Electron capture from Li²⁺ (n = 2) into Cl¹⁶⁺ (n = 8)

An electron in ℝ³ has H = −½Δ − 17/r_A − 3/r_B in atomic units, with A and B fixed R apart. In ξ = (r_A+r_B)/R and η = (r_B−r_A)/R, the level 8kπ of ClLi¹⁹⁺ has axial angular momentum m = 1, no node in ξ and 6 nodes in η, and 9lπ has one more in η (the names are those of the united atom). How close do their energies E come for 8 ≤ R ≤ 13?

Bounds are rounded outwards (lower ones down, upper ones up). Percentages and the tables' bounds on the gap come from the printed numbers.

A's n = 8 parabolic state with n₁ = 0, n₂ = 6 has E ≈ −289/128 − 3/R − 216/(17R²) − 864/(17R³), and B's n = 2 state with n₂ = 0 has E ≈ −9/8 − 17/R + 34/(3R³). To order 1/R these uncertified curves meet at 14/(145/128) = 12.4, and with all their terms at 10.9. Their combinations have 6 + 0 = 6 or 7 nodes in η.

With E = −2p²/R², 2r_Ar_B(H−E) is the sum of X = −∂(ξ²−1)∂ + 1/(ξ²−1) + p²(ξ²−1) − 20Rξ on ξ > 1 and Y = −∂(1−η²)∂ + 1/(1−η²) + p²(1−η²) − 14Rη on |η| < 1. Both levels use X's lowest eigenvalue α, with Y's seventh or eighth β. Those never coincide, so 8kπ and 9lπ can't cross. As α + β grows with p and vanishes at a level, the level is above a trial energy exactly when α + β > 0 there. On Laguerre and Legendre series, X and Y are diagonal plus a sum of squares. Dropping the squares beyond a cut gives exact floors under α and β, and zeroing the coefficients beyond it gives ceilings.
At R = 10.9 and p = 12.65, 8kπ has α ≤ −185 and β ≤ 184, so α + β ≤ −1, and 9lπ has α ≥ −185.3 and β ≥ 185.5, so α + β ≥ 0.2. In Y, 160.0(1−η²) − 152.6η crests at η = −0.48 with the value 196.4, 12.6 above 8kπ's β ≈ 183.8, so the electron has to tunnel from B to A.

At 10.9, cuts at N Laguerre and L Legendre terms give:
N | L | 8kπ | 9lπ | apart by at least | time
2 | 13 | [−5.97, −2.69] | [−5.90, −2.37] | overlap | 20 ms
2 | 15 | [−4.54, −2.69] | [−3.41, −2.52] | overlap | 20 ms
2 | 17 | [−2.90, −2.69] | [−2.86, −2.63] | overlap | 20 ms
3 | 19 | [−2.763, −2.715] | [−2.697, −2.680] | 0.018 | 20 ms
3 | 21 | [−2.7245, −2.7205] | [−2.6884, −2.6845] | 0.0321 | 20 ms
4 | 24 | [−2.7211, −2.7210] | [−2.6851, −2.6849] | 0.0359 | 20 ms

From 8 to 13 the two trade places. The last column has each one's probability (uncertified) of being on B's side of the crest in Y's potential.
R | 8kπ | 9lπ | gap ≤ | on B
8 | [−3.29, −3.28] | [−2.93, −2.92] | 0.37 | 0.80, 0.23
10 | [−2.858, −2.857] | [−2.763, −2.762] | 0.096 | 0.79, 0.20
10.6 | [−2.760, −2.759] | [−2.714, −2.713] | 0.047 | 0.61, 0.38
10.9 | [−2.72103, −2.72102] | [−2.68499, −2.68498] | 0.0361 | 0.33, 0.65
11.2 | [−2.694, −2.693] | [−2.650, −2.649] | 0.045 | 0.10, 0.89
12 | [−2.644, −2.643] | [−2.550, −2.549] | 0.095 | 0.01, 0.99
13 | [−2.60, −2.59] | [−2.44, −2.43] | 0.17 | <0.01, >0.99

A table says nothing between its rows, but the product RE falls as R grows, by the virial theorem. So on a stretch [x, y] the gap is at least (y × 9lπ's floor at y − x × 8kπ's ceiling at x)/y. For instance,
on [12.3, 13], (12.3×2.62 − 13×2.44)/13 ≥ 0.0389;
on [11.85, 12.3], (11.85×2.651 − 12.3×2.515)/12.3 ≥ 0.0390;
on [11.55, 11.85], (11.55×2.669 − 11.85×2.568)/11.85 ≥ 0.0334;
on [10.913, 11.002], (10.913×2.719 − 11.002×2.674)/11.002 ≥ 0.0230;
on [10.823, 10.913], (10.823×2.729 − 10.913×2.684)/10.913 ≥ 0.0224;
on [10.73, 10.823], (10.73×2.741 − 10.823×2.693)/10.823 ≥ 0.0244;
on [9.05, 9.76], (9.05×3.043 − 9.76×2.782)/9.76 ≥ 0.0396;
on [8, 9.05], (8×3.28 − 9.05×2.85)/9.05 ≥ 0.0494.
16 stretches prove a gap of at least 0.0200, 36 stretches (1.0 s) prove 0.0330, and 83 stretches (2.2 s) prove 0.0355. So the least gap is in [0.0355, 0.0361], which fixes it to 1.7%; its top end is 3.2% of Li²⁺'s n = 2 binding energy.

The slopes of the two series differ by 14/R² − 25.4/R³ − 186/R⁴ = 0.0850 at R = 10.9. With that, Landau–Zener theory (no bound) gives even odds of capture in one passage at the radial speed π(0.0361)²/(2 ln 2 × 0.0850) = 0.035.